Enclosing the natural occupation numbers of aniline

Aniline, C₆H₇N, is the planar ring C(NH₂)–CH–CH–CH–CH–CH, numbered 1 to 6 in that order, with N7 on C1. The ring atoms lie on a circle in the yz plane, with z pointing from its centre to C1 and numbers increasing from +z towards +y, and outside bonds are radial (120° angles within substituents). Its bonds, and their symmetric copies, are C1–C2 = 1.41, C2–C3 = 1.39, C3–C4 = 1.40, C1–N7 = 1.38, N–H = 1.01 and C–H = 1.09 Å. Ĥ is the Coulomb Hamiltonian of 8 π electrons (42 more are frozen) in 7 orbitals: π₁² π₂² π₃² π₄² of Hartree–Fock (RHF) in cc-pVDZ, and the 3 virtual π combinations closest to the STO-3G space. Its rounded integrals define a finite-basis problem, not the continuum one. Energies are in mEh, with totals counted from E(RHF) = −285.754 Eh. The Fock levels are π₁ −527 (30% on N7), π₂ −437 (40% on N7), π₃ −332 (27% each on C2 and C6), π₄ −277 (29% on C4), π₅ 250 (27% each on C3 and C5), π₆ 265 (36% on C1) and π₇ 479 (19% on C1). Percentages are uncertified weights of orbitals on atoms and, below, of vectors in excitations i → a of the RHF determinant (only the largest are listed).

ψ is the lowest of 260 ¹A₁ states (in C₂v), and n₁ ≥ … ≥ n₇ are the eigenvalues of its spin-summed one-electron density matrix. Given sharp floors L under its energy and β under the next level, bound them from the energies E and occupations of trial states φ: configuration interaction truncated by excitation rank. Bounds are rounded outwards. Widths are taken from the printed bounds; other table entries, intermediate steps and diagnostics use unrounded values.

As an exception, sums of occupations come from their rounded bounds. The margin (±) from Weyl's inequality is rounded up.

The second ¹A₁ level (73% π₄ → π₆), rounded down, is β = 281. A verified Cholesky factorization of Ĥ − β plus a rank-one term proves that only ψ lies below it (this step needs the whole matrix, and is not timed below). A converged Temple bound gives L ≈ −63.5212. By Eckart, the angle between φ and ψ has sin²θ ≤ (E − L)/(β − L). Half of any orbital's occupation is a probability, sin²α, and no measurement separates two states by more than their angle, so α moves by at most θ. By min–max this holds for each n_k.

CISD lies 3.6661 above L, so θ ≤ arcsin √(3.6661/344.521) ≈ 0.1034. Its n₅ = 0.0630 has α = 0.1784, so ψ's lies between 2 sin²(0.1784 − θ) and 2 sin²(0.1784 + θ), in [0.011, 0.155]. Its n₄ = 1.9405 has α = 1.3975, so ψ's lies between 2 sin²(1.3975 − θ) and 2 sin²(1.3975 + θ), in [1.850, 1.991]. Weyl's inequality with the trace distance gives only n₅ = 0.0630 ± 0.207, which does not even prove it positive. The last column divides by the uncertified true n₅ = 0.0747.
φ | dimension | ms to find φ | E − L | θ ≤ | true θ (uncertified) | n₄ of φ | of ψ | n₅ of φ | of ψ | width/n₅
RHF | 1 | <0.1 | 63.5 | 0.444 | 0.30 | 2 | [1.631, 2] | 0 | [0, 0.369] | 4.9
CISD | 51 | 0.2 | 3.67 | 0.104 | 0.056 | 1.9405 | [1.850, 1.991] | 0.0630 | [0.011, 0.155] | 1.9
CISDT | 134 | 0.4 | 2.71 | 0.0889 | 0.045 | 1.9375 | [1.861, 1.985] | 0.0661 | [0.017, 0.144] | 1.7
CISDTQ | 222 | 1 | 0.0292 | 0.00921 | 0.0035 | 1.9293 | [1.922, 1.936] | 0.0745 | [0.067, 0.082] | 0.20
CISDTQ5 | 253 | 2 | 0.0242 | 0.00839 | 0.0031 | 1.9292 | [1.922, 1.936] | 0.0745 | [0.068, 0.082] | 0.19

With CISDTQ5's θ ≤ 0.00839:
occupation | φ's natural orbital | in φ | α | in ψ
n₁ | 45% π₁ | 1.9980 | 1.5388 | [1.9967, 1.9989]
n₂ | 54% π₁ | 1.9683 | 1.4446 | [1.9640, 1.9724]
n₃ | 86% π₄ | 1.9299 | 1.3825 | [1.923, 1.936]
n₄ | 100% π₃ | 1.9292 | 1.3816 | [1.922, 1.936]
n₅ | 100% π₅ | 0.0745 | 0.1943 | [0.068, 0.082]
n₆ | 100% π₆ | 0.0699 | 0.1881 | [0.063, 0.077]
n₇ | 100% π₇ | 0.0301 | 0.1230 | [0.0261, 0.0344]

The weak occupations, from n₅ on, add up to [0.157, 0.194], while 8 less the others gives [0.156, 0.195]. Between 0.02 and 1.98, a common rule for choosing active orbitals, lie n₂ to n₇, and provably no others. Lowering L by 0.1 would widen n₅ to [0.060, 0.090], by 1 to [0.038, 0.122] and by 10 to [0.001, 0.253].